Delsarte–Yudin bounds for 39 pure states on ℂP² with the Hertzian repulsion max(0, 1 − r/0.8)^(5/2)

N = 39 pure states of a system with 3 levels act as classical particles. Unit vectors x and y have the distance r = √(1 − |⟨x,y⟩|²). The energy E sums max(0, 1 − r/0.8)^(5/2) over all 741 pairs, and E₀ is its minimum. Particles may coincide.

Bounds are rounded outwards (lower ones down, upper ones up). Gaps and the slack on the trial come from the printed bounds.

Write max(0, 1 − r/0.8)^(5/2) as f(t), with t = |⟨x,y⟩|². The zonal polynomials of ℂP² are P₁ = (3t − 1)/2, P₂ = (10t² − 8t + 1)/3, P₃ = (35t³ − 45t² + 15t − 1)/4, P₄ = (126t⁴ − 224t³ + 126t² − 24t + 1)/5, P₅ = (462t⁵ − 1050t⁴ + 840t³ − 280t² + 35t − 1)/6, … By the addition theorem, each structure factor S_k = 1 + (2/39) Σ_pairs P_k(t) is a sum of squares. For h = Σ c_k P_k,
E = 760.5 c₀ − 19.5 h(1) + Σ_pairs (f − h) + 19.5 Σ_(k≥1) c_k S_k,
so E₀ ≥ 760.5 c₀ − 19.5 h(1) if h ≤ f and c₁, c₂, … ≥ 0. Numerically f = 0.0175 + 0.0976 P₁ + 0.178 P₂ + 0.172 P₃ + 0.107 P₄ + 0.0616 P₅ + 0.0501 P₆ + 0.0406 P₇ + 0.0278 P₈ + … No coefficient with 1 ≤ k ≤ 20 is below −10⁻⁵.

Linear programs find h, and interval arithmetic proves h ≤ f. The dual optimum (uncertified) gives a particle w partners at each contact point t, and its first negative S_k shows the least degree worth trying next. Up to degree 1 nothing beats h = 0 noticeably.
degree | t (w) with w ≥ 0.01 | f(t) | lower bound | next S_k ≤ −0.002 (k ≤ 20) | seconds
2 | 0 (11.8), 0.458 (26.2) | 0, 0.002 | 0.92 | S₃ = −3.3 | 0.03
3 | 0.126 (21.2), 0.554 (16.8) | 0, 0.011 | 3.620 | S₄ = −0.33 | 0.06
4 | 0 (2.2), 0.153 (19.9), 0.562 (16) | 0, 0, 0.012 | 3.844 | S₇ = −0.81 | 0.04
7 | 0.062 (5.8), 0.159 (15.6), 0.507 (7.5), 0.589 (9.1) | 0, 0, 0.005, 0.018 | 3.879 | – | 0.04

The best of 300 descents has, numerically, 8 kinds of site, with t from 0.008 to 0.698. Its S_k start 0.00071, 0.014, 0.016, 0.11, 2.9, 0.69, 0.20, 1.3. Its verified energy gives 3.879 ≤ E₀ ≤ 4.068. Relative to the upper bound, the gap is 77% at degree 2, 11% at 3, 5.5% at 4 and 4.6% at 7.

A short certificate is exactly
h = 0.01531 + 0.0837 P₁ + 0.1425 P₂ + 0.1148 P₃ + 0.0395 P₄ + 0.0027 P₇,
with h ≤ f proved on 27 subintervals. It has h(1) = 0.39851 against f(1) = 1, so E₀ ≥ 3.872. Its slack on the trial is 0.196. From unrounded values, the S_k supply 87.3% of that, including S₂ (20.2%), S₃ (18.8%), S₄ (42.4%) and S₇ (5.3%). The table shares out the rest, assigning the trial's pairs to the nearest local minimum of f − h.
t | P₁, P₂, P₃, P₄, P₇ | f | h | pairs | share of slack
0.063 | −0.406, 0.179, −0.056, −0.013, 0.052 | 0 | −0.00002 | 168 | 2.2%
0.161 | −0.259, −0.01, 0.099, −0.09, −0.04 | 0 | −0.00002 | 250 | 4.8%
0.51 | 0.265, −0.16, −0.103, 0.069, −0.04 | 0.00552 | 0.00552 | 138 | 0.9%
0.586 | 0.379, −0.085, −0.155, −0.003, −0.047 | 0.01695 | 0.01694 | 185 | 4.8%

The same h gives E₀ ≥ 0.007655N² − 0.199255N for every N.
N | lower | upper
37 | 3.107 | 3.294
38 | 3.482 | 3.691
39 | 3.872 | 4.068
40 | 4.277 | 4.431
41 | 4.698 | 4.857